Dicke model of 2 + 10 qubits

Qubits with Pauli matrices X, Y, Z form groups of N = 2 and 10, and Σₛ sums over group s. They couple to an untruncated mode through q = a + a† and yₛ = ΣₛXᵢ/√Nₛ. In units of a's quantum,
H = a†a + 0.25Σ₁Zᵢ + 2Σ₂Zᵢ + 0.3qy₁ + 0.3qy₂.
Enclose the ground energy E over all spin sectors, and ⟨q²⟩.

Bounds and percentage ranges are rounded outwards (lower ends down, upper ends up), and product states' energies are rounded up. Gaps and percentage errors come from the printed numbers.

With |A|² = A†A, a†a = |a − a†|²/4 + q²/4 − 1/2, so the commuting coordinates x = (q, y₁, y₂) have the potential xᵀKx/4, with K = [1, 0.6, 0.6; 0.6, 0, 0; 0.6, 0, 0]. The qubits' splittings are Δ = 0.5, 4. If each group were an oscillator (Holstein–Primakoff), the squared frequencies would be the eigenvalues of diag(1, 0.5, 4)(K + diag(0, 0.5, 4)), so z³ − 17.25z² + 18.63z − 0.76 = 0 and z ≈ 0.0425, 1.11, 16.1. The unrounded roots estimate E as (Σ√z − 5.5)/2 − 20.5 ≈ −20.6137. A product state with ⟨X⟩ = 0, 0, and each mode in its best Gaussian state, gives E ≤ −20.5000. Ritz's method on 1023 permutation-symmetric states about it gives E ≤ −20.5927, a gain of C ≈ 0.0927.

From below, subtract |A|²/4 for one operator A on each mode and each qubit, as if the ground state were a Gaussian in x.
For a: A = (a − a†) + 0.926q + 0.45y₁ + 0.122y₂. Its commutator leaves (0.926 − 1)/2 = −0.037.
For a qubit of group 1: A = −icY + 0.804(X − y₁/√2) + (0.284q + 0.664y₁ − 0.007y₂)/√2. Its own X has the weight 0.804 + (0.664 − 0.804)/2 = 0.734, so c = 0.5/0.734 ≈ 0.68120 makes the commutator supply 0.25Z. In the sum over the group, Σ(X − y/√N)² = N − y² and its cross terms cancel, so the group costs 2(c² + 0.804²)/4 ≤ 0.5553.
For a qubit of group 2: A = −icY + 2.002(X − y₂/√10) + (0.244q − 0.024y₁ + 1.997y₂)/√10. Its own X has the weight 2.002 + (1.997 − 2.002)/10 = 2.0015, so c = 4/2.0015 ≈ 1.9985, and the cost is 10(c² + 2.002²)/4 ≤ 20.0051.
Let W's rows be the linear forms in x that end each A. What is left of K is
K + diag(0, 0.804², 2.002²) − WᵀW = [0.002332, 0.00058, 0.001748; 0.00058, 0.002444, −0.002324; 0.001748, −0.002324, 0.005062].
That is positive semidefinite, with the nonzero pivots 0.0023, 0.0023, 4.4e-4, so E ≥ −0.037 − 0.5553 − 20.0051 = −20.5974.

With more digits, and with parts of W left out:
restriction | lower bound | gap/C | time
no x in the mode's A (adiabatic) | −21.001 | 4.4 | 10 ms
W diagonal | −21.283 | 7.4 | 10 ms
no q in the qubits' A | −20.700 | 1.2 | 10 ms
no y in the mode's A | −20.714 | 1.3 | 10 ms
no restriction | −20.5949 | 0.024 | 10 ms
The oscillator estimate is too low by 20% to 23% of C.

Re-optimized squares give H + 0.05q² ≥ −20.5312 and H − 0.05q² ≥ −20.6736. Subtracting E ≤ −20.5927 and dividing shows 1.23 ≤ ⟨q²⟩ ≤ 1.618 in the ground state, where a's vacuum has 1.

With one thing changed, and C taken afresh in each row:
change | product state's ⟨X⟩ | its energy | oscillator estimate | E | gap/C
mode–qubit couplings × 0.25 | 0, 0 | −20.5000000 | −20.5049477 | [−20.5049271, −20.5049227] | 8.9e-4
× 0.5 | 0, 0 | −20.500000 | −20.520767 | [−20.520358, −20.520291] | 0.0033
× 0.75 | 0, 0 | −20.50000 | −20.55152 | [−20.54859, −20.54813] | 0.0096
× 1.5 | 0.87, 0.098 | −20.630 | unstable | [−20.798, −20.774] | 0.17
× 2 | 0.974, 0.235 | −21.172 | unstable | [−21.337, −21.270] | 0.68
each N × 4 | 0, 0 | −82.0000 | −82.1137 | [−82.1064, −82.1045] | 0.018
each N × 20 | 0, 0 | −410.00000 | −410.11374 | [−410.11191, −410.11118] | 0.0066